# A lower bound on the energy of every unrestricted Hartree–Fock determinant with a given spin projection: one S–H σ bond and one lone pair of methanethiol with its S–H6 bond stretched to 1.90 Å

Methanethiol (CH₄S, SMILES CS), with its S–H6 bond stretched from 1.33 to 1.90 Å. We keep 4 electrons in 3 localized RHF/6-31G orbitals, and freeze the other 22. Filled in the mean field: 1 = σ(S–H6), 2 = p(S). Empty: 3 = σ*(S–H6).

H = Σ h_pq E_pq + ½ Σ (pq|rs) (E_pq E_rs − δ_qr E_ps), where E_pq = a†_p↑ a_q↑ + a†_p↓ a_q↓. It is defined by these rounded integrals, in units of 5 millihartree, with h_pq = h_qp and (pq|rs) = (qp|rs) = (rs|pq). Any others are zero.
h11 = −321, h22 = −302, h33 = −263, h13 = −26
(11|11) = 92, (11|22) = 68, (11|33) = 90, (22|22) = 94, (22|33) = 69, (33|33) = 94
(12|12) = 3, (13|13) = 29, (23|23) = 3
(11|13) = −8, (22|13) = 18, (33|13) = −10
(12|23) = 3

Proved bounds are rounded outwards, and the gaps between them come from the printed numbers. Means, estimates and other approximate numbers below are rounded one at a time, so a list of them can miss its exact total in the last digit, and one that shows as zero may just be small.

Let E be the lowest energy of any single determinant with two up and two down electrons, whose orbitals are real combinations of these and may differ between the spins. A self-consistent field calculation finds only a stationary point. The aim is to prove how far below it the global minimum can be.

## The energy as a quadratic polynomial

A determinant is described by a density matrix γ for each spin, which is symmetric, has γ² = γ, and has the number of electrons as its trace. The mean-field determinant |220⟩ has the energy −794. If δ↑ and δ↓ are the changes in γ from it, and δ is their sum, the energy changes by exactly
Σ_σ tr F_σ δ_σ + ½ Σ (pq|rs) δ_pq δ_rs − ½ Σ_σ Σ (pr|qs) δ_σpq δ_σrs.
Its Fock matrix F_σpq = h_pq + Σ (pq|rs)(γ↑ + γ↓)_rs − Σ (pr|qs) γ_σrs is
for both spins: F11 = −96, F22 = −75, F33 = 23, F13 = −1
The exchange term makes this polynomial non-convex. But we may add Σ_σ tr Λ_σ (γ_σ² − γ_σ) for any symmetric matrices Λ, as that is zero for every determinant. It adds tr Λ δ² to the quadratic part. If that makes it positive definite, completing the square gives a lower bound. We settle for the first such bound that comes within 2 millihartree of our upper bound, if one does.

## The natural multipliers

To cancel the linear terms among the filled orbitals and among the empty ones, take Λ = γ (μ − F) γ + (1 − γ)(F − μ)(1 − γ), where μ is free because the trace of δ_σ is zero. That leaves only the elements of F between filled and empty orbitals, which vanish at a stationary point. Choose μ to make the quadratic part as positive as possible:
for both spins, μ = −7: Λ11 = 89, Λ22 = 68, Λ33 = 30

Two kinds of change are most likely to make the quadratic part negative, because they move the two spins oppositely and so cost no Coulomb energy. Let Δ = F_aa − F_ii, averaged over the spins that move. Rotating a filled orbital i towards an empty one a, with δ↑_ia = −δ↓_ia = x, gives 2x² (Δ − (ii|aa) − (ia|ia)). Moving occupation, with δ↑_aa = −δ↑_ii = −δ↓_aa = δ↓_ii = x, gives 2x² (Δ − ½ (ii|ii) − ½ (aa|aa) + (ia|ia)).

| i → a | Δ | bracket for rotating | bracket for moving occupation |
| --- | --- | --- | --- |
| 1 → 3 | 119 | 0 | 55 |
| 2 → 3 | 98 | 26 | 7 |

Here the quadratic part isn't positive. Its lowest eigenvalue, for tr δ↑² + tr δ↓² = 1, is about −5.0. For example, with the nonzero elements
δ↑22 = 1, δ↑33 = −1, δ↑13 = 1, δ↓22 = −1, δ↓33 = 1, δ↓13 = −1
it is −38. Either there is a lower determinant, or these multipliers are too weak to show that there isn't.

Going downhill numerically from 40 random starts finds nothing that is even a millihartree lower.

## Using the limits on the occupations

So far nothing says directly that each occupation lies between 0 and 1. The term (pp|pp) δ↑_pp δ↓_pp can then be negative even for a filled or an empty orbital, by taking one spin's occupation outside that range. But γ↑_pp γ↓_pp and (1 − γ↑_pp)(1 − γ↓_pp) are nonnegative, so we may subtract multiples of them, which cancels part of that term. Tuning for the most positive quadratic part, with a penalty on large multiples, and then rounding, subtract
78(1 − γ↑22)(1 − γ↓22) + 11 γ↑33 γ↓33

With the same rule for Λ about this determinant, the best choice is μ = −11 for both spins.

The quadratic part's lowest eigenvalue is then about −1.5, which isn't enough.

## Tuning all the multipliers

Large enough multipliers always make the quadratic part positive, but they leave a linear term, and completing the square then costs something. Tuning all the multipliers numerically for the best bound, with a safety margin so that the quadratic part stays positive when they are rounded, gives
for both spins: Λ11 = 86, Λ22 = 63.2, Λ33 = 34, Λ13 = −9.9
and, in place of any earlier ones, the nonnegative products to subtract are 47.6(1 − γ↑22)(1 − γ↓22).

An exact Cholesky factorization shows that the quadratic part is positive definite on traceless δ↑ and δ↓. Its lowest eigenvalue, for tr δ↑² + tr δ↓² = 1, is about 0.30. Completing the square on the linear terms that remain puts the polynomial's minimum at most 0.03 below −794, so E ≥ −794.03.

## What correlation adds

Let E′ be the lowest energy of any state of 4 electrons.

H is small enough to diagonalize numerically, so we use the ground state and its energy to choose a short trial state, allowing up to six configurations and 20 determinants in all. For an upper bound, mix these configurations, where |220⟩ means a†_1↑ a†_1↓ a†_2↑ a†_2↓ acting on the vacuum, and so on:
φ1 = |220⟩
φ2 = |022⟩
The determinant |220⟩ has the energy −2·321 − 2·302 + 92 + 94 + 4·68 − 2·3 = −794. By the Slater–Condon rules, the lower triangle of ⟨φi|H + 794|φj⟩ is
φ1: 0
φ2: 29, 122
Take ψ′ = 10 φ1 − 2 φ2. Then ⟨ψ′|H + 794|ψ′⟩ = −672 and ⟨ψ′|ψ′⟩ = 104, so E′ ≤ −794 − 672/104 ≤ −800.46.

So no such determinant comes within 6.43 of the true energy.

## Result

So −794.03 ≤ E ≤ −794.00 is proved for this Hamiltonian. No such determinant is more than 0.03 below the mean-field one.

# The same method for one S–H σ bond and one lone pair of methanethiol with its S–H6 bond stretched to 2.80 Å

Methanethiol (CH₄S, SMILES CS), with its S–H6 bond stretched from 1.33 to 2.80 Å. We keep 4 electrons in 3 localized RHF/6-31G orbitals, and freeze the other 22. Filled in the mean field: 1 = σ(S–H6), 2 = p(S). Empty: 3 = σ*(S–H6).

H = Σ h_pq E_pq + ½ Σ (pq|rs) (E_pq E_rs − δ_qr E_ps), where E_pq = a†_p↑ a_q↑ + a†_p↓ a_q↓. It is defined by these rounded integrals, in units of 5 millihartree, with h_pq = h_qp and (pq|rs) = (qp|rs) = (rs|pq). Any others are zero.
h11 = −257, h22 = −287, h33 = −245, h13 = −36
(11|11) = 73, (11|22) = 58, (11|33) = 75, (22|22) = 95, (22|33) = 62, (33|33) = 81
(12|12) = 3, (13|13) = 33, (23|23) = 3
(11|13) = −7, (22|13) = 23, (33|13) = −9
(12|23) = 3

Let E be the lowest energy of any single determinant with two up and two down electrons, whose orbitals are real combinations of these and may differ between the spins.

## The energy as a quadratic polynomial

The mean-field determinant |220⟩ has the energy −694.
Its Fock matrix F_σpq = h_pq + Σ (pq|rs)(γ↑ + γ↓)_rs − Σ (pr|qs) γ_σrs is
for both spins: F11 = −71, F22 = −79, F33 = −7

## The natural multipliers

Choose μ to make the quadratic part as positive as possible:
for both spins, μ = −13: Λ11 = 58, Λ22 = 66, Λ33 = 6

| i → a | Δ | bracket for rotating | bracket for moving occupation |
| --- | --- | --- | --- |
| 1 → 3 | 64 | −44 | 20 |
| 2 → 3 | 72 | 7 | −13 |

Here the quadratic part isn't positive. Its lowest eigenvalue, for tr δ↑² + tr δ↓² = 1, is about −24. For example, with the nonzero elements
δ↑13 = 1, δ↓13 = −1
it is −88. Either there is a lower determinant, or these multipliers are too weak to show that there isn't.

## A lower determinant

Going downhill numerically from 40 random starts, and keeping the lowest result, leads to these orbitals, as unnormalized combinations of orbitals 1 to 3:
for spin up: (1, 0, −0.71) and (0, 1, 0)
for spin down: (1, 0, 0.68) and (0, 1, 0)
Its occupations are about (1.35, 2.00, 0.65), and its mean of S² is about 0.88. Evaluating its energy exactly gives E ≤ −708.24, which is about 14.24 below the mean field.

Its Fock matrix, which the working uses unrounded, has these elements, apart from any that round to zero:
for spin up: F11 = −62.8, F22 = −73.9, F33 = −27.5, F13 = 49.9
for spin down: F11 = −50.4, F22 = −79.5, F33 = −9.8, F13 = −51.4

With the same rule for Λ about this determinant, the best choice is μ = −28 for spin up and μ = −34 for spin down.

The quadratic part's lowest eigenvalue is then about −1.0, which isn't enough.

## Using the limits on the occupations

Tuning for the most positive quadratic part, with a penalty on large multiples, finds no product of occupations worth subtracting here.

## Tuning all the multipliers

Tuning all the multipliers numerically for the best bound, with a safety margin so that the quadratic part stays positive when they are rounded, gives
for spin up: Λ11 = 63.7, Λ22 = 45, Λ33 = 47.4, Λ13 = −7.1
for spin down: Λ11 = 62.9, Λ22 = 43.2, Λ33 = 46.1, Λ13 = −8.5
and, in place of any earlier ones, the nonnegative products to subtract are 23.6(1 − γ↑22)(1 − γ↓22).

An exact Cholesky factorization shows that the quadratic part is positive definite on traceless δ↑ and δ↓. Its lowest eigenvalue, for tr δ↑² + tr δ↓² = 1, is about 0.30. Completing the square on the linear terms that remain puts the polynomial's minimum at most 1.58 below −708.24, so E ≥ −709.82.

That leaves room for a lower determinant, so we try 260 more random starts, but they do no better than the first 40.

## What correlation adds

Let E′ be the lowest energy of any state of 4 electrons.

H is small enough to diagonalize numerically, so we use the ground state and its energy to choose a short trial state, allowing up to six configurations and 20 determinants in all. For an upper bound, mix these configurations, where |220⟩ means a†_1↑ a†_1↓ a†_2↑ a†_2↓ acting on the vacuum, and so on:
φ1 = |220⟩
φ2 = |022⟩
The determinant |220⟩ has the energy −2·257 − 2·287 + 73 + 95 + 4·58 − 2·3 = −694. By the Slater–Condon rules, the lower triangle of ⟨φi|H + 694|φj⟩ is
φ1: 0
φ2: 33, 48
Take ψ′ = 10 φ1 − 5 φ2. Then ⟨ψ′|H + 694|ψ′⟩ = −2100 and ⟨ψ′|ψ′⟩ = 125, so E′ ≤ −694 − 2100/125 ≤ −710.80.

So no such determinant comes within 0.98 of the true energy.

## Result

So −709.82 ≤ E ≤ −708.24 is proved for this Hamiltonian. No such determinant is more than 1.58 below the one that was found.

# The same method for 4 electrons in 3 orbitals of nitrous oxide with its N1–N2 bond stretched to 2.75 Å

Nitrous oxide (N₂O, SMILES [N-]=[N+]=O, with its heavy atoms numbered from the left), with its N1–N2 bond stretched from 1.11 to 2.75 Å. Bond lengths in Å: N2–O 1.15. We keep 4 electrons in 3 localized RHF/6-31G orbitals, and freeze the other 18. Filled in the mean field: 1 = π(N2–O), 2 = p(N1). Empty: 3 = π*(N1–N2–O).

H = Σ h_pq E_pq + ½ Σ (pq|rs) (E_pq E_rs − δ_qr E_ps), where E_pq = a†_p↑ a_q↑ + a†_p↓ a_q↓. It is defined by these rounded integrals, in millihartree, with h_pq = h_qp and (pq|rs) = (qp|rs) = (rs|pq). Any others are zero.
h11 = −1819, h22 = −1194, h33 = −1393, h12 = −30, h13 = −37, h23 = 84
(11|11) = 626, (11|22) = 199, (11|33) = 513, (22|22) = 528, (22|33) = 282, (33|33) = 528
(12|12) = 20, (13|13) = 160, (23|23) = 107
(11|12) = −7, (11|13) = 96, (11|23) = −129, (22|12) = −10, (22|13) = −40, (22|23) = 123, (33|12) = 27, (33|13) = −31, (33|23) = −104
(12|13) = −51, (12|23) = −21, (13|23) = 7

Let E be the lowest energy of any single determinant with two up and two down electrons, whose orbitals are real combinations of these and may differ between the spins.

## The energy as a quadratic polynomial

The mean-field determinant |220⟩ has the energy −4116.
Its Fock matrix F_σpq = h_pq + Σ (pq|rs)(γ↑ + γ↓)_rs − Σ (pr|qs) γ_σrs is
for both spins: F11 = −815, F22 = −288, F33 = −70, F12 = −47

## The natural multipliers

Choose μ to make the quadratic part as positive as possible:
for both spins, μ = −52: Λ11 = 763, Λ22 = 236, Λ33 = −18, Λ12 = 47

| i → a | Δ | bracket for rotating | bracket for moving occupation |
| --- | --- | --- | --- |
| 1 → 3 | 745 | 72 | 328 |
| 2 → 3 | 218 | −171 | −203 |

Here the quadratic part isn't positive. Its lowest eigenvalue, for tr δ↑² + tr δ↓² = 1, is about −211. For example, with the nonzero elements
δ↑22 = 1, δ↑33 = −1, δ↑23 = 1, δ↓22 = −1, δ↓33 = 1, δ↓23 = −1
it is −1656. Either there is a lower determinant, or these multipliers are too weak to show that there isn't.

## A lower determinant

Going downhill numerically from 40 random starts, and keeping the lowest result, leads to these orbitals, as unnormalized combinations of orbitals 1 to 3:
for spin up: (1, 0, 0.01) and (0, 1, 0.37)
for spin down: (1, 0, 0.12) and (0, 1, −1.73)
Its occupations are about (2.00, 1.13, 0.87), and its mean of S² is about 0.97. Evaluating its energy exactly gives E ≤ −4183.3, which is about 67.3 below the mean field.

Its Fock matrix, which the working uses unrounded, has these elements, apart from any that round to zero:
for spin up: F11 = −494, F22 = −560, F33 = 183, F12 = 8, F13 = −3, F23 = −321
for spin down: F11 = −661, F22 = −109, F33 = −239, F12 = −57, F13 = 25, F23 = 119

With the same rule for Λ about this determinant, the best choice is μ = 110 for spin up and μ = −143 for spin down.

The quadratic part's lowest eigenvalue is then about −66, which isn't enough.

## Using the limits on the occupations

Tuning for the most positive quadratic part, with a penalty on large multiples, and then rounding, subtract
696(1 − γ↑22)(1 − γ↓22) + 219 γ↑33 γ↓33

With the same rule for Λ about this determinant, the best choice is μ = 128 for spin up and μ = −85 for spin down.

The quadratic part's lowest eigenvalue is then about −13, which isn't enough.

## Tuning all the multipliers

Tuning all the multipliers numerically for the best bound, with a safety margin so that the quadratic part stays positive when they are rounded, gives
for spin up: Λ11 = 565, Λ22 = 380, Λ33 = 250, Λ12 = 29, Λ13 = −40, Λ23 = 70
for spin down: Λ11 = 572, Λ22 = 467, Λ33 = 178, Λ12 = 27, Λ13 = −34, Λ23 = −11
and, in place of any earlier ones, the nonnegative products to subtract are 265(1 − γ↑11)(1 − γ↓11) + 7(1 − γ↑22)(1 − γ↓22).

An exact Cholesky factorization shows that the quadratic part is positive definite on traceless δ↑ and δ↓. Its lowest eigenvalue, for tr δ↑² + tr δ↓² = 1, is about 1.6. Completing the square on the linear terms that remain puts the polynomial's minimum at most 74.6 below −4183.3, so E ≥ −4257.9.

That leaves room for a lower determinant, so we try 260 more random starts, but they do no better than the first 40.

## Result

So −4257.9 ≤ E ≤ −4183.3 is proved for this Hamiltonian. No such determinant is more than 74.6 below the one that was found.

# The same method for 5 electrons in 5 orbitals of CoCl⁺ with its Co–Cl bond stretched to 3.00 Å

CoCl⁺, with its Co–Cl bond stretched from 2.04 to 3.00 Å. It lies along z. We keep 5 electrons in 5 localized ROHF/def2-SVP orbitals of the quartet, and freeze the other 38. Filled in the mean field: 1 = σ(Co–Cl). Half filled: 2 = d(Co), 3 = d′(Co), 4 = dz²(Co). Empty: 5 = σ*(Co–Cl).

H = Σ h_pq E_pq + ½ Σ (pq|rs) (E_pq E_rs − δ_qr E_ps), where E_pq = a†_p↑ a_q↑ + a†_p↓ a_q↓. It is defined by these rounded integrals, in units of 10 millihartree, with h_pq = h_qp and (pq|rs) = (qp|rs) = (rs|pq). Any others are zero.
h11 = −178, h22 = −340, h33 = −340, h44 = −340, h55 = −168, h14 = −13, h15 = −18, h45 = −3
(11|11) = 38, (11|22) = 27, (11|33) = 27, (11|44) = 28, (11|55) = 28, (22|22) = 100, (22|33) = 92, (22|44) = 92, (22|55) = 31, (33|33) = 100, (33|44) = 92, (33|55) = 31, (44|44) = 99, (44|55) = 31, (55|55) = 26
(14|14) = 1, (15|15) = 9, (23|23) = 4, (24|24) = 4, (34|34) = 4, (45|45) = 1
(11|15) = −8, (11|45) = 1, (22|14) = 4, (22|15) = 9, (22|45) = 1, (33|14) = 4, (33|15) = 9, (33|45) = 1, (44|14) = 5, (44|15) = 9, (44|45) = 1, (55|15) = −1
(14|15) = 1, (15|45) = −1

Let E be the lowest energy of any single determinant with four up and one down electron, whose orbitals are real combinations of these and may differ between the spins.

## The energy as a quadratic polynomial

The mean-field determinant |2↑↑↑0⟩ has the energy −911.
Its Fock matrix F_σpq = h_pq + Σ (pq|rs)(γ↑ + γ↓)_rs − Σ (pr|qs) γ_σrs is
for spin up: F11 = −59, F22 = −110, F33 = −110, F44 = −109, F55 = −29, F14 = −5, F15 = 1
for spin down: F11 = −58, F22 = −2, F33 = −2, F44 = −2, F55 = −28, F15 = 1, F45 = 1

## The natural multipliers

Choose μ to make the quadratic part as positive as possible:
for spin up, μ = −30: Λ11 = 29, Λ22 = 80, Λ33 = 80, Λ44 = 79, Λ55 = 1, Λ14 = 5
for spin down, μ = −41: Λ11 = 17, Λ22 = 39, Λ33 = 39, Λ44 = 39, Λ55 = 13, Λ45 = 1

When only one spin can move, either kind gives x² (Δ − (ii|aa) + (ia|ia)).

| i → a | Δ | bracket for rotating | bracket for moving occupation |
| --- | --- | --- | --- |
| 1 → 2, down only | 56 | 29 | 29 |
| 1 → 3, down only | 56 | 29 | 29 |
| 1 → 4, down only | 56 | 29 | 29 |
| 1 → 5 | 30 | −7 | 7 |
| 2 → 5, up only | 81 | 50 | 50 |
| 3 → 5, up only | 81 | 50 | 50 |
| 4 → 5, up only | 80 | 50 | 50 |

Here the quadratic part isn't positive. Its lowest eigenvalue, for tr δ↑² + tr δ↓² = 1, is about −6.8. For example, with the nonzero elements
δ↑11 = 1, δ↑22 = 1, δ↑33 = 1, δ↑44 = 1, δ↑55 = −4, δ↓22 = −1, δ↓33 = −1, δ↓44 = −1, δ↓55 = 3
it is −103. Either there is a lower determinant, or these multipliers are too weak to show that there isn't.

## A lower determinant

Going downhill numerically from 40 random starts, and keeping the lowest result, leads to these orbitals, as unnormalized combinations of orbitals 1 to 5:
for spin up: (1, 0, 0, 0, 0.5), (0, 1, 0, 0, 0), (0, 0, 1, 0, 0) and (0, 0, 0, 1, −0.05)
for spin down: (1, 0, 0, −0.02, −0.43)
Its occupations are about (1.64, 1.00, 1.00, 1.00, 0.36), and its mean of S² is about 4.33. Evaluating its energy exactly gives E ≤ −912.25, which is about 1.25 below the mean field.

Its Fock matrix, which the working uses unrounded, has these elements, apart from any that round to zero:
for spin up: F11 = −51, F22 = −108.1, F33 = −108.1, F44 = −107.3, F55 = −32.4, F14 = −5.7, F15 = −12, F45 = 1.2
for spin down: F11 = −63.5, F22 = −0.1, F33 = −0.1, F44 = −0.3, F55 = −32.2, F14 = 1.4, F15 = 16.6, F45 = 0.2

With the same rule for Λ about this determinant, the best choice is μ = −46 for spin up and μ = −42 for spin down.

The quadratic part's lowest eigenvalue is then about −3.6, which isn't enough.

## Using the limits on the occupations

Tuning for the most positive quadratic part, with a penalty on large multiples, and then rounding, subtract
32(1 − γ↑11)(1 − γ↓11)

With the same rule for Λ about this determinant, the best choice is μ = −46 for spin up and μ = −44 for spin down.

The quadratic part's lowest eigenvalue is then about −1.4, which isn't enough.

## Tuning all the multipliers

Tuning all the multipliers numerically for the best bound, with a safety margin so that the quadratic part stays positive when they are rounded, gives
for spin up: Λ11 = 27.6, Λ22 = 65.6, Λ33 = 65.6, Λ44 = 65.1, Λ55 = 14.4, Λ14 = 4.4, Λ15 = −7.3, Λ45 = 0.2
for spin down: Λ11 = 18.7, Λ22 = 45.8, Λ33 = 45.8, Λ44 = 45.4, Λ55 = 20.5, Λ14 = 0.2, Λ15 = −2.9, Λ45 = 1.3
and, in place of any earlier ones, the nonnegative products to subtract are 2.2 γ↑55 γ↓55.

An exact Cholesky factorization shows that the quadratic part is positive definite on traceless δ↑ and δ↓. Its lowest eigenvalue, for tr δ↑² + tr δ↓² = 1, is about 0.11. Completing the square on the linear terms that remain puts the polynomial's minimum at most 1.7 below −912.25, so E ≥ −913.95.

That leaves room for a lower determinant, so we try 260 more random starts, but they do no better than the first 40.

## Result

So −913.95 ≤ E ≤ −912.25 is proved for this Hamiltonian. No such determinant is more than 1.70 below the one that was found.

# The same method for 5 electrons in 5 orbitals of CoCl⁺ with its Co–Cl bond stretched to 4.15 Å

CoCl⁺, with its Co–Cl bond stretched from 2.04 to 4.15 Å. It lies along z. We keep 5 electrons in 5 localized ROHF/def2-SVP orbitals of the quartet, and freeze the other 38. Filled in the mean field: 1 = σ(Co–Cl). Half filled: 2 = d(Co), 3 = d′(Co), 4 = dz²(Co). Empty: 5 = σ*(Co–Cl).

H = Σ h_pq E_pq + ½ Σ (pq|rs) (E_pq E_rs − δ_qr E_ps), where E_pq = a†_p↑ a_q↑ + a†_p↓ a_q↓. It is defined by these rounded integrals, in units of 10 millihartree, with h_pq = h_qp and (pq|rs) = (qp|rs) = (rs|pq). Any others are zero.
h11 = −152, h22 = −334, h33 = −334, h44 = −334, h55 = −151, h14 = −2, h15 = −29, h45 = −1
(11|11) = 28, (11|22) = 25, (11|33) = 25, (11|44) = 25, (11|55) = 27, (22|22) = 100, (22|33) = 92, (22|44) = 92, (22|55) = 26, (33|33) = 100, (33|44) = 92, (33|55) = 26, (44|44) = 100, (44|55) = 26, (55|55) = 26
(15|15) = 14, (23|23) = 4, (24|24) = 4, (34|34) = 4
(11|15) = −7, (22|14) = 1, (22|15) = 12, (33|14) = 1, (33|15) = 12, (44|14) = 1, (44|15) = 12, (55|15) = −5

Let E be the lowest energy of any single determinant with four up and one down electron, whose orbitals are real combinations of these and may differ between the spins.

## The energy as a quadratic polynomial

The mean-field determinant |2↑↑↑0⟩ has the energy −864.
Its Fock matrix F_σpq = h_pq + Σ (pq|rs)(γ↑ + γ↓)_rs − Σ (pr|qs) γ_σrs is
for spin up: F11 = −49, F22 = −108, F33 = −108, F44 = −108, F55 = −33, F45 = −1
for spin down: F11 = −49, F22 = 0, F33 = 0, F44 = 0, F55 = −33, F14 = 1, F45 = −1

## The natural multipliers

Choose μ to make the quadratic part as positive as possible:
for spin up, μ = −32: Λ11 = 17, Λ22 = 76, Λ33 = 76, Λ44 = 76, Λ55 = −1
for spin down, μ = −44: Λ11 = 5, Λ22 = 44, Λ33 = 44, Λ44 = 44, Λ55 = 11, Λ45 = −1

| i → a | Δ | bracket for rotating | bracket for moving occupation |
| --- | --- | --- | --- |
| 1 → 2, down only | 49 | 24 | 24 |
| 1 → 3, down only | 49 | 24 | 24 |
| 1 → 4, down only | 49 | 24 | 24 |
| 1 → 5 | 16 | −25 | 3 |
| 2 → 5, up only | 75 | 49 | 49 |
| 3 → 5, up only | 75 | 49 | 49 |
| 4 → 5, up only | 75 | 49 | 49 |

Here the quadratic part isn't positive. Its lowest eigenvalue, for tr δ↑² + tr δ↓² = 1, is about −15. For example, with the nonzero elements
δ↑15 = −1, δ↓15 = 1
it is −50. Either there is a lower determinant, or these multipliers are too weak to show that there isn't.

## A lower determinant

Going downhill numerically from 40 random starts, and keeping the lowest result, leads to these orbitals, as unnormalized combinations of orbitals 1 to 5:
for spin up: (1, 0, 0, 0, 0.96), (0, 1, 0, 0, 0), (0, 0, 1, 0, 0) and (0, 0, 0, 1, 0.01)
for spin down: (1, 0, 0, −0.03, −0.85)
Its occupations are about (1.10, 1.00, 1.00, 1.00, 0.90), and its mean of S² is about 4.74. Evaluating its energy exactly gives E ≤ −875.25, which is about 11.25 below the mean field.

Its Fock matrix, which the working uses unrounded, has these elements, apart from any that round to zero:
for spin up: F11 = −36.3, F22 = −107, F33 = −107, F44 = −106.9, F55 = −34.7, F14 = 0.1, F15 = −19.5, F45 = −1.1
for spin down: F11 = −51, F22 = 1, F33 = 1, F44 = 1, F55 = −43.9, F14 = 1.3, F15 = 21.4, F45 = −1.2

With the same rule for Λ about this determinant, the best choice is μ = −44 for spin up and μ = −44 for spin down.

The quadratic part's lowest eigenvalue is then about −0.20, which isn't enough.

## Using the limits on the occupations

Tuning for the most positive quadratic part, with a penalty on large multiples, finds no product of occupations worth subtracting here.

## Tuning all the multipliers

Tuning all the multipliers numerically for the best bound, with a safety margin so that the quadratic part stays positive when they are rounded, gives
for spin up: Λ11 = 22.6, Λ22 = 62.9, Λ33 = 62.9, Λ44 = 62.6, Λ55 = 20.1, Λ14 = 0.1, Λ15 = −7.8, Λ45 = 1.3
for spin down: Λ11 = 21, Λ22 = 45.2, Λ33 = 45.2, Λ44 = 45.2, Λ55 = 20.9, Λ14 = 1.2, Λ15 = −4.5, Λ45 = −1.2
and, in place of any earlier ones, the nonnegative products to subtract are 0.2 γ↑55 γ↓55.

An exact Cholesky factorization shows that the quadratic part is positive definite on traceless δ↑ and δ↓. Its lowest eigenvalue, for tr δ↑² + tr δ↓² = 1, is about 0.23. Completing the square on the linear terms that remain puts the polynomial's minimum at most 0.81 below −875.25, so E ≥ −876.06.

That leaves room for a lower determinant, so we try 260 more random starts, but they do no better than the first 40.

## Result

So −876.06 ≤ E ≤ −875.25 is proved for this Hamiltonian. No such determinant is more than 0.81 below the one that was found.